Magnetization steps of spins 3/2 on a 7-site fragment of the face-centred cubic lattice

All 7 sites have spin s = 3/2. H = Σ J Sᵢ·Sⱼ over 11 bonds:
J = 1 on 1–3, 1–5, 2–4, 2–5, 2–6, 3–5, 4–5, 4–7, 5–6, 5–7, 6–7
Bound the lowest energy E(S) of each total spin. With M the total Sᶻ, which M are provably the ground state's in H − hM?

Bounds on E(S) are rounded outwards (lower ones down, upper ones up). Gaps, steps and percentages come from the printed numbers.

The polarized state has E(21/2) = 11×2.25 = 24.75. A magnon Σ uᵢS⁻ᵢ lowers this by ε if εuᵢ = Σⱼ J sⱼ(uᵢ − uⱼ). Here Σⱼ J sⱼ is 3 on {1,3}, 4.5 on {2,4,6,7} and 9 on {5}, which leads to ε(ε − 3/2)(ε − 9/2)³(ε − 15/2)(ε − 21/2) = 0. The largest ε is 10.5. With each spin split into 2s spins 1/2, magnons are bosons whose hard cores and SᶻSᶻ repulsion (J > 0) only raise the energy, so E(21/2 − k) ≥ 24.75 − 10.5k, and ε is the saturation field. A mode with this ε has u = 1 on {1,2,3,4,6,7} and −6 on {5}.

For S = 15/2, split H − 7.9M into solvable pieces, whose minima add up to a lower bound. S(A) sums the spins on the sites A, and a ⊗ b → c gives the sizes of two spins and of their sum. M′ is a piece's own M:
  0.8 S₁·S₃ − 2.4M′ is least at 3/2 ⊗ 3/2 → 2: 0.8×(−0.75) − 2.4×2 = −5.4
  0.4 S₅·S(1,2,3,7) − 2.2M′ is least at 3/2 ⊗ 6 → 9/2: 0.4×(−10.5) − 2.2×(9/2) = −14.1; likewise S₅·S(1,3,4,6)
  0.1 S(1,3,5)² − 0.5M′ is least at spin 3/2: 0.1×3.75 − 0.5×(3/2) = −0.375
  0.15 S(2,4,5)² − 0.75M′ is least at spin 3/2: 0.15×3.75 − 0.75×(3/2) = −0.5625; likewise S(2,5,6)², S(4,5,7)² and S(5,6,7)²
  0.7 S(2,7)·S(4,6) − 4.2M′ is least at 3 ⊗ 3 → 5: 0.7×3 − 4.2×5 = −18.9
Bonds in several pieces get their full J: 0.8 + 0.2 = 1 on 1–3; 2×0.4 + 0.2 = 1 on 1–5; 0.7 + 0.3 = 1 on 2–4; 0.4 + 2×0.3 = 1 on 2–5 (and bonds equivalent by symmetry). The pieces' fields total 2.4 + 2×2.2 + 0.5 = 7.3 on 1, 3; 4.2 + 2.2 + 2×0.75 = 7.9 on 2, 4, 6, 7; 2×2.2 + 4×0.75 + 0.5 = 7.9 on 5. The field missing on single spins costs at most 2×0.6×(3/2) = 1.8. Subtract the squares' s(s+1) terms, 7.875. The sum is −5.4 − 2×14.1 − 0.375 − 4×0.5625 − 18.9 − 1.8 − 7.875 = −64.8, so at M = S, E(S) ≥ −64.8 + 7.9S.

A moment bound minimizes ⟨H⟩ requiring only ⟨O†O⟩ ≥ 0 for spin polynomials O of a given degree (at degree 3, scalars and vectors on connected sites), and that S² acts as S(S+1) in the moments used. From degree 2 it also uses two facts about a sector's lowest state: ⟨[H, Sᵢ·Sⱼ×Sₖ]⟩ = 0, and ⟨[O, [H, O]]⟩ ≥ 0 for O = Σ c Sᵢ·Sⱼ. At S = 15/2 the sizes are 6 (<0.1 s), 45 (<0.1 s) and 158 (0.4 s) moments. Certified bounds on E(S), with the pieces retuned for each S:
S | multiplets | magnons ≥ | pieces ≥ | degree 1 ≥ | degree 2 ≥ | degree 3 ≥ | trial ≤
19/2 | 6 | 14.250 | 13.083 | −0.751 | 14.249 | 14.249 | 14.250
17/2 | 21 | 3.750 | 2.923 | −7.554 | 4.749 | 4.749 | 4.751
15/2 | 56 | −6.750 | −5.492 | −12.174 | −3.751 | −3.751 | −3.749
13/2 | 119 | −17.250 | −10.904 | −15.792 | −8.251 | −8.251 | −8.249
11/2 | 210 | −27.750 | −15.084 | −18.408 | −11.751 | −11.751 | −11.749
9/2 | 315 | −38.250 | −17.250 | −20.192 | −14.253 | −14.251 | −14.249
7/2 | 400 | −48.750 | −18.750 | −21.468 | −16.029 | −16.001 | −15.749
5/2 | 426 | −59.250 | −20.250 | −22.240 | −17.279 | −17.251 | −17.249
3/2 | 364 | −69.750 | −21.250 | −22.501 | −18.024 | −18.001 | −17.749
1/2 | 210 | −80.250 | −21.750 | −22.214 | −18.254 | −18.254 | −18.249
At S = 1/2 the degree 3 minimization didn't converge, so the previous column's bound is repeated.

Relative to the spectrum's width, about 24.75 + 18.249 = 42.999, the worst gaps to the trial energies are 144% for magnons (at S = 1/2), 8.1% for pieces (at S = 1/2), 35% for degree 1 (at S = 19/2), 0.65% for degree 2 (at S = 7/2) and 0.59% for degree 3 (at S = 3/2).

M = S is lowest wherever its trial energy − hS is below the lower bound − hS′ of every other spin S′. That proves these steps below saturation:
  M = 1/2 between h = 0 and −18.001 + 18.249 = 0.248
  M = 5/2 between h = −17.249 + 18.001 = 0.752 and −16.001 + 17.249 = 1.248
  M = 9/2 between h = −14.249 + 16.001 = 1.752 and −11.751 + 14.249 = 2.498
  M = 11/2 between h = −11.749 + 14.251 = 2.502 and −8.251 + 11.749 = 3.498
  M = 13/2 between h = −8.249 + 11.751 = 3.502 and −3.751 + 8.249 = 4.498
  M = 15/2 between h = −3.749 + 8.251 = 4.502 and 4.749 + 3.749 = 8.498
  M = 17/2 between h = 4.751 + 3.751 = 8.502 and 14.25 − 4.751 = 9.499
  M = 19/2 between h = 14.25 − 4.749 = 9.501 and 24.75 − 14.25 = 10.5
The widest of these, at 5/7 of the full M, spans 38% of the saturation field. The table leaves M = 3/2 and 7/2 undecided.